Weighted cluster bounds for the Hubbard model with correlated hopping on a two-dimensional net with 8-rings and three sites per cell at n = 11/9

Spin-½ electrons move on an infinite two-dimensional lattice with sites A, B and C in each cell. Each cell's bonds, with the far end's cell offset in brackets, are of three types:
  α: A–B, C–A(0,1)
  β: B–C
  γ: A–A(1,1)
Coordination numbers are 4 for A, and 2 for B and C.

  H = Σ_bonds [−t T_ij + κ(X_ij + X_ji)] + Σ_sites U d_i,

with T_ij = Σ_σ (c†_iσ c_jσ + h.c.), n_i = n_i↑ + n_i↓, d_i = n_i↑ n_i↓ and X_ij = Σ_σ (c†_iσ c_jσ + h.c.) n_i,−σ. Here t = 1, κ = 0.8 and U = 2. There are n = 11/9 electrons per site, or 11/3 per cell, and e is the ground-state energy per site. How well do clusters of 2 to 8 sites bound e from below?

Bounds are rounded outwards (lower ones down, upper ones up), and levels are rounded down unless marked “about”. Unless stated otherwise, gaps and percentages come from the printed numbers.

Single bonds. Sharing each site's terms equally among its bonds writes H − μ Σ n_i, with μ = 1.6, as a sum of two-site operators h.
  α, 2 per cell (1 = A, 2 = B): h = −T_12 + 0.8(X_12 + X_21) + 0.5 d_1 + d_2 − 0.4 n_1 − 0.8 n_2. With N = 0 to 4 electrons the lowest levels are 0, −0.6 − 0.2√26 ≥ −1.6199, −0.95 − 0.05√73 ≥ −1.3773, −1.05 − 0.05√145 ≥ −1.6521 and −0.9.
  β, 1 per cell (1 = B, 2 = C): h = −T_12 + 0.8(X_12 + X_21) + (d_1 + d_2) − 0.8(n_1 + n_2). The levels are 0, −1.8, −1.1 − 0.1√41 ≥ −1.7404, −2 and −1.2.
  γ, 1 per cell (1 = A, 2 = A): h = −T_12 + 0.8(X_12 + X_21) + 0.5(d_1 + d_2) − 0.4(n_1 + n_2). The levels are 0, −1.4, −0.55 − 0.05√89 ≥ −1.0217, −1.3 and −0.6.
A cell has ⟨Σ n_i⟩ = 11/3, so e ≥ [2 × (−1.6521) − 2 − 1.4 + 1.6 × 11/3]/3 ≥ −0.2792.

Upper bounds come from trial states. Uncorrelated sites, filled at random so as to minimize just the on-site terms, have energy 4/9. A Hartree–Fock state (local spins up to 0.40, a net spin of 0.37 per site) gives e ≤ 0.1531. Separate strips holding 11/12 of the bonds, in matrix-product states of bond dimension 120, give e ≤ 0.1341. A gap is the distance from a lower bound to 0.1341, relative to the energy 4/9 − 0.1341 ≈ 0.3103 gained over the uncorrelated sites.

Anderson's clusters. Averaging a ground state over the lattice's symmetries keeps its energy and gives equivalent terms equal means. The equivalent sites are B ~ C. So if a cluster operator h has the same total coefficient, for each type of term, as one cell of H − μ Σ n_i, then 3e − (11/3)μ = ⟨h⟩, which is at least the lowest level λ of h over all sectors of particle number and Sᶻ. Each bound has its own best μ, and a cluster's means refer to a mixture of the lowest states of h with the right density. Several clusters (I, II, …) may share h, and then their λ add. In equal sharing, each of them counts once for every symmetric copy that it has per cell. The table gives the lower bound on e when each total is shared equally, and when the shares are optimized. Sites are named by position, so B10 is site B of cell (1,0).
row | sites | shape | bonds | largest sector | equal weights | optimized | gap | seconds
(a) | A00 B00 C00; A00 B00 A11 | path; path | 1α 1β; 1α 1γ | 9 | −0.1251 | −0.0914 | 73% | 0.1
(b) | A00 B00 C00 A11 | path | 1α 1β 1γ | 36 | −0.0665 | −0.0248 | 51% | <0.1
(c) | A00 B00 C00 A11 B11 | path | 2α 1β 1γ | 100 | −0.0416 | −0.0171 | 49% | 0.2
(d) | A00 B00 C00 A01 A11 | path | 2α 1β 1γ | 100 | −0.0653 | −0.0187 | 49% | 0.3
(e) | A00 B00 C00 A11 B11 C11 | path | 2α 2β 1γ | 400 | −0.0329 | −0.0096 | 46% | 0.3
(f) | A00 B10 C10 A11 B11 A22 | tree | 2α 1β 2γ | 400 | −0.0111 | 0.0413 | 30% | 0.7
(g) | A00 B00 C00 A01 A11 B11 C11 | path | 3α 2β 1γ | 1225 | −0.0465 | 0.0030 | 42% | 2
(h) | A00 B10 C10 A11 B11 C11 A22 | tree | 2α 2β 2γ | 1225 | 0.0074 | 0.0487 | 28% | 1
(i) | A00 B00 C00 A01 A11 B11 C11 A12 | 8-ring | 4α 2β 2γ | 4900 | 0.0155 | 0.0155 | 38% | 2
(j) | A00 A10 B10 C10 A11 B11 C11 A22 | tree | 3α 2β 2γ | 4900 | −0.0055 | 0.0543 | 26% | 11
With equal weights (g) and (j) each lose to some smaller cluster. Optimized, (f) with 6 sites beats every equal-weight row. At equal size, optimized (j) beats (i) despite having fewer bonds.

Number the sites as listed, from 1. Row (a) has bonds α 12, β 23 in I and α 12, γ 13 in II. Its optimized weights, at μ = 1.56, round to
  h on I = −0.53 T_12 − T_23 + 0.42 X_12 + 0.35 X_21 + 0.8 X_23 + 0.8 X_32 + 0.14 d_1 + 1.77 d_2 + 1.04 d_3 − 0.15 n_1 − 1.31 n_2 − 0.73 n_3.
  h on II = −1.47 T_12 − T_13 + 1.18 X_12 + 1.25 X_21 + 0.74 X_13 + 0.86 X_31 + 1.84 d_1 + 0.02 d_3 + 1.19 d_2 − 1.21 n_1 − 0.2 n_3 − 1.08 n_2.
With 0, 1, 2, … electrons the lowest levels are about 0.00, −2.15, −2.565, −2.45, −2.563, −2.45, −1.43 on I; 0.00, −2.83, −3.427, −3.28, −3.432, −3.435, −1.93 on II. The proved minima give e ≥ [−2.5650 − 3.4346 + 1.56 × 11/3]/3 = −0.0932. A separate certificate, not shown, has less rounded coefficients, and its own minima over all particle numbers give −0.0914.

Row (e) has bonds α 12 45, β 23 56, γ 14. Its optimized weights, at μ = 1.51, round to
  h = −2(T_12 + T_45)/2 − (T_23 + T_56)/2 − T_14 + 1.6(X_12 + X_45)/2 + 1.6(X_21 + X_54)/2 + 0.81(X_23 + X_56)/2 + 0.79(X_32 + X_65)/2 + 1.6(X_14 + X_41)/2 + 2(d_1 + d_4)/2 + 3.43(d_2 + d_5)/2 + 0.57(d_3 + d_6)/2 − 1.51(n_1 + n_4)/2 − 2.61(n_2 + n_5)/2 − 0.41(n_3 + n_6)/2.
The levels are about 0.00, −2.60, −4.52, −5.33, −5.52, −5.48, −5.568, −5.520, −5.564, −5.51, −5.21, −4.35, −3.06. The proved minimum gives e ≥ [−5.5677 + 1.51 × 11/3]/3 ≥ −0.0104. A separate certificate with less rounded coefficients gives −0.0096.

Row (f) has bonds α 34 45, β 23, γ 14 46. Its optimized weights, at μ = 1.49, round to
  h = −1.24 T_34 − 0.76 T_45 − T_23 − (T_14 + T_46)/2 + 1.03 X_43 + 0.57 X_45 + X_34 + 0.6 X_54 + 0.78 X_23 + 0.82 X_32 + 0.86(X_14 + X_64)/2 + 0.74(X_41 + X_46)/2 + 0.52(d_1 + d_6)/2 + 1.48 d_4 + 0.88 d_2 + 2.39 d_3 + 0.73 d_5 − 0.41(n_1 + n_6)/2 − 1.08 n_4 − 0.56 n_2 − 1.78 n_3 − 0.64 n_5.
The levels are about 0.00, −3.11, −4.54, −5.09, −5.27, −5.339, −5.339, −5.298, −5.339, −5.340, −5.16, −4.51, −2.94. The proved minimum gives e ≥ [−5.3401 + 1.49 × 11/3]/3 ≥ 0.0410. A separate certificate with less rounded coefficients gives 0.0413.

Row (h) has bonds α 34 45, β 23 56, γ 14 47. In its certificate, at μ = 1.49, h is the sum over rows of the coefficient times the average of the operators.
operators | equal share | mean at equal shares (uncertified) | optimized coefficient, rounded
d_i on A, total 2:
  d_1, d_7 | 2/3 | 0.12 | 0.49
  d_4 | 1/3 | 0.36 | 1.51
d_i on B and C, total 4:
  d_2, d_6 | 1/2 | 0.19 | 0.79
  d_3, d_5 | 1/2 | 0.37 | 3.21
X_ij on β bonds, total 1.6:
  X_23, X_65 | 1/2 | −0.41 | 0.76
  X_32, X_56 | 1/2 | −0.40 | 0.84
X_ij on γ bonds, total 1.6:
  X_14, X_74 | 1/2 | −0.15 | 0.85
  X_41, X_47 | 1/2 | −0.25 | 0.75
n_i on A, total −1.49:
  n_1, n_7 | 2/3 | 1.11 | −0.35
  n_4 | 1/3 | 1.25 | −1.14
n_i on B and C, total −2.98:
  n_2, n_6 | 1/2 | 1.18 | −0.48
  n_3, n_5 | 1/2 | 1.33 | −2.5
The terms that leave no choice add −2(T_34 + T_45)/2 − (T_23 + T_56)/2 − (T_14 + T_47)/2 + 1.6(X_43 + X_45)/2 + 1.6(X_34 + X_54)/2.
The levels are about 0.00, −2.76, −4.27, −4.93, −5.19, −5.24, −5.273, −5.319, −5.294, −5.307, −5.316, −5.19, −4.90, −4.26, −2.94. The proved minimum gives e ≥ [−5.3187 + 1.49 × 11/3]/3 ≥ 0.0482. A separate certificate with less rounded coefficients gives 0.0487. Equal weights let ⟨d_4⟩ exceed ⟨d_1⟩ by 0.24, and the optimum brings both to about 0.30.

Reweighting (h) gains 0.0413, or 33% of its gap at equal weights. By the unrounded bounds of separate runs, reweighting only d_i gives 12% of that gain, only n_i gives 7% and only X_ij gives 5%. Reweighting all but d_i gives 11%, all but n_i gives 16% and all but X_ij gives 98%.

The gap 0.0854 of (h) splits among the terms of H by the difference of their uncertified means:
term | coefficient per site | mean in the bound | in the best trial state | part of the gap
T_ij on α bonds | −2/3 | −0.1506 | −0.2199 | 0.0462
T_ij on β bonds | −1/3 | −0.2108 | −0.0950 | −0.0386
T_ij on γ bonds | −1/3 | −0.0446 | −0.0806 | 0.0120
d_i on A | 2/3 | 0.2999 | 0.3205 | 0.0137
d_i on B and C | 4/3 | 0.2881 | 0.2369 | −0.0683
X_ij on α bonds with i on A | 8/15 | −0.3515 | −0.3576 | −0.0033
X_ij on α bonds with i on B and C | 8/15 | −0.3264 | −0.3436 | −0.0092
X_ij on β bonds | 8/15 | −0.3905 | −0.2502 | 0.0748
X_ij on γ bonds | 8/15 | −0.2832 | −0.1745 | 0.0580
These approximate parts add up to 0.0853.

Result: 0.0543 ≤ e ≤ 0.1341, a gap of 26%. The lower bound comes from row (j), by a separate certificate that is not shown. The best mean-field energy found, 0.1531, is too high by 0.0190 to 0.0988.